The kinetic energy of cyclic B₃⁺ from density matrices under an energy cap

B₃⁺ is an equilateral triangle in the yz plane with a vertex on the z axis. It has B–B = 1.58 Å. Ĥ is the Coulomb Hamiltonian of 6 electrons (8 more are frozen) in 8 orbitals: 2e′⁴ 1a₂″² of Hartree–Fock (RHF) in cc-pVDZ, and the lowest 5 of the 8 virtual combinations closest to the STO-3G space. Its rounded integrals define a finite-basis problem, not the continuum one. Energies are in mEh, with totals counted from E(RHF) = −73.432 Eh. The Fock levels are 2e′ −697, 1a₂″ −610, 3a₁′ −241, 3e′ −179 and 1e″ 0.01. Percentages are uncertified weights of vectors in excitations i → a of the RHF determinant (only the largest are listed).

ψ is the lowest of 318 ¹A₁ states (in C₂v), and A is the kinetic energy, ½Σp² over the 6 active electrons (in Eh). Operators are projected on these states. Enclose ⟨A⟩ in ψ by semidefinite programs over the 319 elements of the one- and two-electron density matrices, given the electron number N, the spin S and an upper bound U on the energy. Bounds are rounded outwards. Widths are taken from the printed bounds; other table entries, intermediate steps and diagnostics use unrounded values.

The one-electron matrix of A has the rounded eigenvalues 0.694, 0.992 (×2), 1.087, 1.273 (×2), 1.391 (×2). Filling the unrounded ones from either end with 3 pairs gives A₋ = 5.35 ≤ A ≤ A₊ = 8.12. Shell by shell, RHF gives 4×1.015 (2e′) + 2×0.694 (1a₂″) ≈ 5.45. Every state has ⟨O†O⟩ ≥ 0 for O ~ aa (D), a†a† (Q) and a†a (G), and ⟨O†O + OO†⟩ ≥ 0 for aaa (T1) and a†aa (T2). For O ~ a†a that keep its spin and spatial symmetry, the eigenstate ψ also obeys 5 Brillouin equations ⟨[Ĥ, O]⟩ = 0 (B) and, being the lowest, stability, ⟨[O†, [Ĥ, O]]⟩ ≥ 0 (St). So ⟨A⟩ lies between the extremes of A over all density matrices that pass these tests and have ⟨Ĥ⟩ ≤ U; no gap is needed. With U = −121.38, from full CI, verified dual solutions give these intervals, whose widths are in units of 0.192, the distance from RHF's 5.449 to the uncertified true 5.641:
conditions | largest block | seconds | energy ≥ | ⟨A⟩ | width
D and occupations ≤ 2 | 13 | 0.29 | −801 | [5.36, 7.67] | 12
DQ | 13 | 0.46 | −604 | [5.39, 7.33] | 10
DQG | 18 | 0.82 | −147 | [5.52, 5.99] | 2.4
DQG + B | 18 | 0.77 | −147 | [5.56, 5.98] | 2.2
DQG + T1 + T2 | 132 | 23 | −123.5 | [5.601, 5.700] | 0.52
DQG + T1 + T2 + B | 132 | 21 | −123.5 | [5.612, 5.691] | 0.41

B removes 11% of the DQG width. It cannot raise the energy bound, since the relaxed set is closed under orbital rotations. T1 and T2 take the distance from that bound to U from 25.62 to 2.12, for which a square-root law predicts a width of 0.47×√(2.12/25.62) ≈ 0.14; it is 0.099. Keeping occupations between 0 and 2, DQG + B gives [5.52, 6.23] without D, [5.55, 6.01] without Q and [5.47, 7.32] without G.

On states of this N and S, with the squares O†O sorted by O's spin, the DQG certificates read, with rounded multipliers, A − 5.52 ⪰ 0.00300(U − Ĥ) + squares, whose mean in ψ includes 48% from triplet D, 28% from singlet G and 14% from singlet D; and 5.99 − A ⪰ 0.00684(U − Ĥ) + squares, whose mean in ψ includes 60% from singlet G, 21% from singlet D and 11% from triplet G. DQG's extreme one-electron density matrices (uncertified) differ most in:
element | of A | at the minimum | in ψ | at the maximum
1a₂″ | 0.694 | 1.939 | 1.908 | 1.264
3a₁′ | 1.087 | 0.064 | 0.090 | 0.661
2e′–3e′ | 0.077 | 0.021 | 0.226 | 0.281
2e′ (one orbital) | 1.015 | 1.918 | 1.845 | 1.729
The minimum has |⟨[Ĥ, O]⟩| = 99 for the rotation of 2e′ into 3e′, and a violated doublet T2 condition, led by a†(2e′) a(2e′) a(3e′). The maximum has |⟨[Ĥ, O]⟩| = 53 for the rotation of 2e′ into 3e′, and a violated doublet T2 condition, led by a†(2e′) a(3e′) a(2e′).

Looser caps give these intervals, beside the extremes over genuine states under the same cap:
cap U | all ¹A₁ states (uncertified) | DQG | DQG + B | DQG + B + St
none | – | [5.35, 8.12] | [5.40, 8.11] | [5.44, 7.51]
0 (RHF) | [5.37, 6.27] | [5.37, 6.45] | [5.43, 6.44] | [5.44, 6.44]
−98.7 (CISD) | [5.50, 5.82] | [5.47, 6.12] | [5.52, 6.10] | [5.52, 6.10]
−121.38 (full CI) | [5.6397, 5.6432] | [5.52, 5.99] | [5.56, 5.98] | [5.56, 5.98]

With no cap, B and St leave 75% of DQG's interval, and B alone 98%. The RHF value, 5.4489, is first excluded by DQG, and DQG + T1 + T2 + B proves that correlation in this space raises ⟨A⟩ by 0.163 to 0.243 Eh.